Free energy of the spin-½ transverse-field Ising model on the ruby lattice with two types of bond at T = 2

The infinite ruby lattice has sites A to F in each cell (x,y). With a bare letter meaning cell 0, the bonds of type 1 are the translates of A–D(−1,0), A–E(0,−1), B–D, B–F(0,−1), C–E and C–F(−1,0); those of type 2 are the translates of A–B, A–C, B–C, D–E, D–F and E–F. Each site has Pauli matrices X, Y, Z, and H is the sum of −XᵢXⱼ over bonds of type 1, (1/2) XᵢXⱼ over bonds of type 2 and −2 Zᵢ over sites. Bound f = −T ln tr e^(−H/T) per site.

Bounds are rounded outwards (lower ones down, upper ones up). Gaps and their scale Δ come from the printed numbers, and Δ is rounded up.

Cover the lattice with copies of a tile of N sites. The product of their Gibbs states gives Nf ≤ −T ln tr e^(−H_tile/T) + ⟨cut bonds⟩ (Gibbs–Bogoliubov).

The tile 1 = F(0,−1), 2 = C(1,−1), 3 = E(1,−1), 4 = B, 5 = D, 6 = A(1,0) has the trace e^(6.38) + e^(5.38) + 2e^(4.65) + e^(3.91) + 2e^(3.73) + … ≈ 1346, and the cut bonds average zero, so f ≤ −2.4016.

Now order the sites by y, then x, then letter. Give each a shield, a few earlier sites, and let h be its bonds to earlier sites plus its field. By strong subadditivity, f is at least the mean over sites of ⟨h⟩ − T[S(site and shield) − S(shield)]. Each term alone is at least −T ln λmax(R), where R is e^(−h/T) traced over the site.
A has the earlier neighbours D(−1,0), E(0,−1), and R has eigenvalues 3.086 (×2), 4.356 (×2). Its shield then grows by F(−1,0), F(0,−1).
B has the earlier neighbours A, F(0,−1), and R has eigenvalues 3.160 (×2), 3.777 (×2). Its shield then grows by F(−1,0), E(1,−1).
C has the earlier neighbours B, A, F(−1,0), and R has eigenvalues 3.086 (×2), 3.386 (×4), 4.356 (×2). Its shield then grows by E(1,−1).
D has the earlier neighbour B, and R = 3.386. Its shield then grows by E(1,−1), C, F(1,−1).
E has the earlier neighbours D, C, and R has eigenvalues 3.160 (×2), 3.777 (×2). Its shield then grows by F(−1,0), F(1,−1).
F has the earlier neighbours E, D, and R has eigenvalues 3.086 (×2), 3.386 (×2). Its shield then grows by F(1,−1), E(1,−1).
So −(1/3) ln(4.356 × 3.777 × 4.356 × 3.386 × 3.777 × 3.386) gives f ≥ −2.69. The Markov entropy decomposition instead minimizes that mean over density matrices that agree wherever their images under H's symmetries overlap, with shields grown to k sites. Its gap to the best tiling's f ≤ −2.4016 is given relative to Δ = 1.06, the most that the best lower bound lets f lie below −T ln 2.
k | unknown averages | f ≥ | gap/Δ | time
1 | 66 | −2.4837 | 7.7% | 0.4 s
2 | 76 | −2.4705 | 6.5% | 0.3 s
3 | 233 | −2.4500 | 4.6% | 0.6 s
4 | 1069 | −2.4429 | 3.9% | 3 s

These are some uncertified averages in the density matrices that attain those bounds, with a dash where none of them holds the sites.
average | k = 1 | k = 2 | k = 4
⟨XX⟩ on A, D(−1,0) | 0.361 | 0.346 | 0.318
⟨XX⟩ on A, B | −0.185 | −0.182 | −0.144
⟨Z⟩ on A | 0.666 | 0.672 | 0.686
⟨XX⟩ on D(−1,0), E(0,−1) | 0.609 | 0.297 | 0.143
⟨XX⟩ on A, F(0,−1) | −0.351 | −0.356 | −0.106
⟨XX⟩ on B, F(−1,0) | −0.252 | −0.246 | −0.060
⟨XX⟩ on B, E(1,−1) | – | 0.584 | 0.126

With translations as the only lattice symmetry, k = 3 gives −2.4631. For comparison, the high-temperature series −T ln 2 − (21/8)T⁻¹ + (1/24)T⁻² + (569/192)T⁻³ is no bound. It is set beside the bounds on f here.
T | k = 3 ≥ | tiles ≤ | series
8 | −5.868 | −5.852 | −5.867
4 | −3.389 | −3.359 | −3.380
2 | −2.450 | −2.401 | −2.318
1 | −2.223 | −2.161 | −0.313
1/2 | −2.205 | −2.129 | 18.278